Density-matrix bounds for AsN as the orbital space grows

The bond length is set to 1.60 Å. H(M) is the Coulomb Hamiltonian of 10 electrons in the 5 highest filled orbitals of restricted Hartree–Fock/def2-TZVP and the first M − 5 of their MP2 natural virtual orbitals, with 15 inner orbitals (8 a₁, 1 a₂, 3 b₁, 3 b₂) kept full. This finite model is defined by its integrals in double precision, and its lower bounds say nothing about the continuum.

Orbitals (C2v labels; main atomic weights; outer means beyond the valence shells):
1 (a₁): mainly s (σ); N 2s 61%, As 4s 21%
2 (a₁): nonbonding σ; As 4s 53%, N 2s 19%
3 (a₁): σ; N 2p 54%, As 4p 26%
4 (b₁), 5 (b₂): π; N 2p 54%, As 4p 44%
6 (b₁), 7 (b₂): π*; As 4p 53%, N 2p 45%
8 (a₁): σ*; As 4p 41%, N 2p 20%, non-valence 16%
9 (a₁): outer N sσ
10 (a₁), 11 (a₂): outer As dδ

E(M) is its lowest singlet eigenvalue, in millihartree (mEh) from the Hartree–Fock determinant Φ, at −2288.5989 hartree. How tight are the lower bounds at M = 7, 8, 9 and 11, and does a bound for one space hold in the next?

Energy bounds are rounded outwards (lower ones down, upper ones up), and the tabulated MP2, CCSD and CCSD(T) energies towards E. The gaps and percentages that follow come from the printed numbers.

⟨H⟩ is linear in the one- and two-electron density matrices (the moments), so its minimum under conditions that every state obeys is a lower bound, here certified in interval arithmetic. The minimizing moments are called the optimum. With annihilators a, occupations n = a†a and their total N, ⟨B†B⟩ ≥ 0 for any linear combination B of monomials aa (D), a†a† (Q) or a†a (G). For aaa (T1) or a†aa (T2), the three-electron terms cancel in ⟨B†B + BB†⟩ ≥ 0. The moments are spin-invariant, and obey the sum rules ⟨X(N − 10)⟩ = ⟨XS_z⟩ = 0 for X = 1 or a†a.

The MP2 occupations of orbitals 6 to 11 are 0.10, 0.10, 0.048, 0.016, 0.0098, 0.0098. Full CI gives the trial states Ψ, which are numerically exact.
M | determinants | totally symmetric singlet functions | distinct moments | E ≤
7 | C(7,5)² = 441 | 60 | 209 | −96.860
8 | C(8,5)² = 3,136 | 328 | 352 | −140.785
9 | C(9,5)² = 15,876 | 1,436 | 570 | −161.848
11 | C(11,5)² = 213,444 | 15,568 | 1,117 | −185.35

Lower bounds, each with its gap over the correlation energy −E(M) and its seconds (– was not run):
M | DQ | DQG | DQG+T1 | DQG+T1+T2
7 | −340 (251%, 0.1) | −102.25 (5.6%, 0.2) | −101.06 (4.3%, 0.4) | −98.128 (1.3%, 1.8)
8 | −853 (506%, 0.2) | −151.75 (7.8%, 0.3) | −149.02 (5.8%, 0.8) | −142.084 (0.92%, 4.6)
9 | −1224 (656%, 0.4) | −179.87 (11%, 0.8) | −172.92 (6.8%, 1.6) | −163.267 (0.88%, 11)
11 | −1650 (790%, 1.3) | −222.3 (20%, 1.8) | −205.11 (11%, 4.1) | –

At M = 7 (moments are uncertified), the DQG optimum violates T1, for example on orbitals 5 [π] and 6, 7 [π*]. Take B₁ = a₇↑a₆↑a₅↓ and B₂ = a₇↑a₆↓a₅↑ (braces are anticommutators).
rounded mean of | Ψ | DQG
{B₁†, B₁} = n₅↓n₆↑n₇↑ + (1−n₅↓)(1−n₆↑)(1−n₇↑) = 1 − n₅↓ − n₆↑ − n₇↑ + n₅↓n₆↑ + n₅↓n₇↑ + n₆↑n₇↑ | 0.0081 | 0.0081
{B₂†, B₂} = n₅↑n₆↓n₇↑ + (1−n₅↑)(1−n₆↓)(1−n₇↑) | 0.0039 | 0.0057
{B₁†, B₂} = [n₇↑ + (1−n₇↑)]a†₅↓a†₆↑a₆↓a₅↑ = a†₅↓a†₆↑a₆↓a₅↑ | 0.0053 | 0.0085
In the last column the cross term's size exceeds the Cauchy–Schwarz limit √(0.0081×0.0057) = 0.0068. For B = B₁ − B₂, ⟨B†B + BB†⟩ = 0.0081 + 0.0057 − 2×0.0085 = −0.0032, against 0.0014 in Ψ. Alone, this 2×2 block gains next to nothing.

At M = 7, the DQG optimum violates T2, for example on orbitals 4, 5 [π] and 7 [π*]. Take B₁ = a†₄↓a₇↓a₅↑ and B₂ = a†₄↑a₇↑a₅↑.
rounded mean of | Ψ | DQG
{B₁†, B₁} = (1−n₄↓)n₅↑n₇↓ + n₄↓(1−n₅↑)(1−n₇↓) = n₄↓ − n₄↓n₅↑ − n₄↓n₇↓ + n₅↑n₇↓ | 0.009 | 0.005
{B₂†, B₂} = (1−n₄↑)n₅↑n₇↑ + n₄↑(1−n₅↑)(1−n₇↑) | 0.004 | 0.003
{B₁†, B₂} = −[n₅↑ + (1−n₅↑)]a†₄↑a†₇↓a₇↑a₄↓ = −a†₄↑a†₇↓a₇↑a₄↓ | −0.005 | −0.009
In the last column the cross term's size exceeds the Cauchy–Schwarz limit √(0.005×0.003) = 0.004. For B = B₁ + B₂, ⟨B†B + BB†⟩ = 0.005 + 0.003 − 2×0.009 = −0.010, against 0.003 in Ψ. Alone, this 2×2 block gives E ≥ −102.07, closing 3.3% of the gap.

At M = 8, the DQG optimum violates T1, for example on orbitals 2 [nonbonding σ], 3 [σ], 4 [π] and 6 [π*]. Take B₁ = a₄↑a₂↓a₂↑, B₂ = a₄↑a₃↓a₃↑ and B₃ = a₆↓a₆↑a₄↑.
rounded mean of | Ψ | DQG
{B₁†, B₁} = n₂↑n₂↓n₄↑ + (1−n₂↑)(1−n₂↓)(1−n₄↑) = 1 − n₂↑ − n₂↓ − n₄↑ + n₂↑n₂↓ + n₂↑n₄↑ + n₂↓n₄↑ | 0.9485 | 0.9452
{B₂†, B₂} = n₃↑n₃↓n₄↑ + (1−n₃↑)(1−n₃↓)(1−n₄↑) | 0.9375 | 0.9275
{B₃†, B₃} = n₄↑n₆↑n₆↓ + (1−n₄↑)(1−n₆↑)(1−n₆↓) | 0.0041 | 0.0024
{B₁†, B₂} = [n₄↑ + (1−n₄↑)]a†₂↑a†₂↓a₃↓a₃↑ = a†₂↑a†₂↓a₃↓a₃↑ | 0.0032 | 0.0061
{B₁†, B₃} = [n₄↑ + (1−n₄↑)]a†₂↑a†₂↓a₆↓a₆↑ = a†₂↑a†₂↓a₆↓a₆↑ | −0.0436 | −0.0516
{B₂†, B₃} = [n₄↑ + (1−n₄↑)]a†₃↑a†₃↓a₆↓a₆↑ = a†₃↑a†₃↓a₆↓a₆↑ | −0.0227 | −0.0372
For B = B₁ + B₂ + 16B₃, the last column gives ⟨B†B + BB†⟩ = 0.9452 + 0.9275 + 256×0.0024 + 2×0.0061 − 32×0.0516 − 32×0.0372 = −0.3423, against 0.8204 in Ψ. Alone, this 3×3 block gains next to nothing.

At M = 9, the DQG optimum violates T1, for example on orbitals 2 [nonbonding σ], 4 [π] and 6 [π*]. Take B₁ = a₄↑a₂↓a₂↑ and B₂ = a₆↓a₆↑a₄↑.
rounded mean of | Ψ | DQG
{B₁†, B₁} = n₂↑n₂↓n₄↑ + (1−n₂↑)(1−n₂↓)(1−n₄↑) = 1 − n₂↑ − n₂↓ − n₄↑ + n₂↑n₂↓ + n₂↑n₄↑ + n₂↓n₄↑ | 0.9453 | 0.9437
{B₂†, B₂} = n₄↑n₆↑n₆↓ + (1−n₄↑)(1−n₆↑)(1−n₆↓) | 0.0042 | 0.0015
{B₁†, B₂} = [n₄↑ + (1−n₄↑)]a†₂↑a†₂↓a₆↓a₆↑ = a†₂↑a†₂↓a₆↓a₆↑ | −0.0433 | −0.0600
In the last column the cross term's size exceeds the Cauchy–Schwarz limit √(0.9437×0.0015) = 0.0376. For B = B₁ + 11B₂, ⟨B†B + BB†⟩ = 0.9437 + 121×0.0015 − 22×0.0600 = −0.1948, against 0.5009 in Ψ. Alone, this 2×2 block gives E ≥ −179.85, closing 0.1% of the gap.

The best bounds enclose the fall in E at each step. The last two columns name the first trial state that lies below the smaller space's lower bound.
step | at least | at most | undercuts DQG | undercuts DQ
7 → 8 | −98.128 − (−140.785) = 42.657 | −96.860 − (−142.084) = 45.224 | M = 8 | none here
8 → 9 | −142.084 − (−161.848) = 19.764 | −140.785 − (−163.267) = 22.482 | M = 9 | none here
9 → 11 | −163.267 − (−185.35) = 22.083 | −161.848 − (−205.11) = 43.262 | M = 11 | none here
So a bound does not carry over: the best one for M = 7, 8 or 9 is provably false in the next space.

Floating-point approximations, and the side of E(M) on which the bounds put them:
M | MP2 | CCSD | CCSD(T)
7 | −85.4 above | −94.3 above | −95.14 above
8 | −147.4 below | −136.7 above | −138.1 above
9 | −176.0 below | −157.4 above | −158.9 above
11 | −197.3 undecided | −180.0 above | −182.2 above
With all 59 virtual orbitals, MP2 gives −352.3.